Is there a complete gap above band 2 of a tetragonal lattice with space group P4₂/mnm?

An atom in the infinite continuum has H = −∇² + V with

V = 2 (cos x cos z + cos y cos z) − 4 sin x sin y cos z.

The coordinates are the phases bᵢ·r of the cell's reciprocal basis, so ∇² = ∂x² + ∂y² + 0.75∂z², with energies in units of ħ²b₁²/2m. Reciprocal vectors G = (h, j, l) have integer entries, and |G|² = h² + j² + 0.75l². Bound Δ = min E₃(k) − max E₂(k), over the whole Brillouin zone of the primitive cell.

Bounds are rounded outwards (lower ones down, upper ones up), and squared distances are rounded up. Percentages and bounds on Δ come from the printed numbers, unless marked “before rounding” or “by slope”.

Term by term V ≥ −(2×2 + 4×1) = −8, and subdividing the cell proves V ≥ v = −5.01. Treated as separate oscillators (uncertified), the wells give no gap above band 2, to the digits shown.

well at (in units of π) | per primitive cell | V | curvatures κ | quanta √(2κ) | lowest level
(2/3, 2/3, 0) | 4 | −5.00 | 3.00, 3.75, 5.00 | 2.45, 2.74, 3.16 | −0.83

Symmetry and time reversal leave 1/16 of the zone, a polyhedron with corners Γ = (0, 0, 0), Z = (0, 0, 1/2), X = (1/2, 0, 0), R = (1/2, 0, 1/2), M = (1/2, 1/2, 0) and A = (1/2, 1/2, 1/2), where |k|² ≤ 11/16. Plane waves up to a cutoff give upper bounds. On the rest H(k) ≥ d(G) = (|G| − |k|max)² − 5.01. If every d exceeds −1, subtracting Σ V|G⟩⟨G|V/(d + 1) over them (Schur) gives a lower matrix, whose levels below −1 are lower bounds at every k. Where a coarse search puts the edges, the two matrices give:

G² up to | waves | least d | E₂ at Γ | E₃ at M
3 | 29 | (√4 − 0.829)² − 5.01 ≈ −3.6 | ≤ −1.128, no lower bound | ≤ −0.386, no lower bound
5.75 | 81 | (√6.75 − 0.829)² − 5.01 ≈ −1.9 | ≤ −1.535, no lower bound | ≤ −0.982, no lower bound
9.75 | 147 | (√10 − 0.829)² − 5.01 ≈ 0.4 | [−1.648, −1.574] | [−1.347, −1.089]
14.75 | 277 | (√15.75 − 0.829)² − 5.01 ≈ 4.8 | [−1.5911, −1.5881] | [−1.1271, −1.1188]
20 | 455 | (√20.75 − 0.829)² − 5.01 ≈ 8.9 | [−1.58929, −1.58911] | [−1.12310, −1.12257]

With 455 waves, the symmetry points and corners show that Δ ≤ −1.122 + 1.59 = 0.468:

k | levels for V = 0 | lower bands, roughly | E₂ | E₃
Γ | 0, 3/4 (×2) | −1.67 | [−1.590, −1.589] | [−1.072, −1.070]
Z | 3/16 (×2), 19/16 (×8) | −1.63 | [−1.630, −1.629] | [−1.071, −1.070]
X | 1/4 (×2), 1 (×4) | −1.62 | [−1.619, −1.618] | [−1.097, −1.095]
R | 7/16 (×4) | −1.62 | [−1.618, −1.616] | [−1.101, −1.099]
M | 1/2 (×4) | −1.61 | [−1.606, −1.604] | [−1.124, −1.122]
A | 11/16 (×8) | −1.60 | [−1.605, −1.604] | [−1.122, −1.121]

In between, use that H(k) − |k|² is affine in k. Cut the domain into eight cells and freeze the two lowest states of each centre. Their top Ritz value is at least E₂ and convex in k, so the corners prove E₂ ≤ −1.457:

corners (worst 6 cells) | top Ritz value there
(1/4, 1/4, 1/4), Z, R, A | −1.567, −1.492, −1.541, −1.457
(1/4, 1/4, 1/4), X, R, A | −1.557, −1.501, −1.551, −1.467
Γ, Z, R, (1/4, 1/4, 1/4) | −1.468, −1.558, −1.479, −1.559
(1/4, 1/4, 1/4), X, M, A | −1.556, −1.485, −1.534, −1.482
Γ, X, (1/4, 1/4, 0), (1/4, 1/4, 1/4) | −1.501, −1.524, −1.576, −1.557
Γ, X, (1/4, 0, 1/4), (1/4, 1/4, 1/4) | −1.503, −1.525, −1.585, −1.554

For E₃, cut the domain afresh, and in each cell add to the lower matrix a large multiple of the projector on the centre's two lowest states. That has rank two, so the least eigenvalue μ is still at most E₃. For any point c, μ − |k − c|² is concave in k, so its least value at the corners bounds the whole cell. With rounded entries this gives E₃ ≥ −1.268:

corners (worst 6 cells) | μ there | c | squared distance to c | least difference
(1/4, 1/4, 1/4), X, R, A | −1.127, −1.122, −1.126, −1.183 | (0.5, 0.28, 0.28) | 0.065, 0.138, 0.115, 0.085 | −1.268
(1/4, 1/4, 1/4), X, M, A | −1.127, −1.151, −1.153, −1.152 | (0.5, 0.25, 0.25) | 0.063, 0.110, 0.110, 0.110 | −1.263
Γ, X, R, (1/4, 1/4, 1/4) | −1.129, −1.127, −1.134, −1.123 | (0.25, 0, 0.25) | 0.110, 0.110, 0.110, 0.063 | −1.244
Γ, Z, R, (1/4, 1/4, 1/4) | −1.096, −1.096, −1.164, −1.122 | (0.29, 0, 0.29) | 0.148, 0.118, 0.078, 0.066 | −1.244
(1/4, 1/4, 0), X, M, (1/4, 1/4, 1/4) | −1.106, −1.152, −1.186, −1.108 | (0.5, 0.28, 0) | 0.064, 0.079, 0.049, 0.111 | −1.235
(1/4, 1/4, 1/4), (1/4, 1/4, 1/2), R, A | −1.107, −1.107, −1.156, −1.184 | (0.5, 0.28, 0.5) | 0.111, 0.064, 0.079, 0.049 | −1.235

Conversely, E₂ ≥ −1.58929 at Γ and E₃ ≤ −1.12257 at M, so Δ ≤ 0.46672. The slack is the distance to that, as a share of its size. Now bisect the worst cell repeatedly, each half keeping its parent's bound if that is better. Here the corner values and distances aren't rounded. For comparison, the last column uses only that √(E + 5.01) has slope at most 1 in k, with at least as many cells.

cells | max E₂ ≤ | min E₃ ≥ | Δ ≥ | slack | time | Δ ≥, by slope
3 + 3 | −1.369 | −1.375 | −0.006 | 101% | 0.5 s | −3.047
8 + 8 | −1.457 | −1.264 | 0.193 | 59% | 1.8 s | −2.245
40 + 40 | −1.548 | −1.170 | 0.378 | 19% | 9.0 s | −1.235
200 + 200 | −1.583 | −1.129 | 0.454 | 2.7% | 47 s | −0.407
800 + 800 | −1.58910 | −1.12316 | 0.46594 | 0.17% | 200 s | −0.062

So 0.46594 ≤ Δ ≤ 0.46672, and the gap is complete. Before rounding, the cutoff's uncertainty in the two levels behind the upper bound makes up 89% of this interval. The cells that could still hold the edges are too spread out to locate them.

The same proof at other depths gives:

V scaled by | max E₂ | min E₃ | Δ
0.25 | [0.397, 0.400] | [0.402, 0.403] | [0.002, 0.006]
0.5 | [−0.184, −0.182] | [0.082, 0.085] | [0.264, 0.269]
0.75 | [−0.856, −0.853] | [−0.449, −0.447] | [0.404, 0.409]
1 | [−1.58929, −1.58910] | [−1.12316, −1.12257] | [0.46594, 0.46672]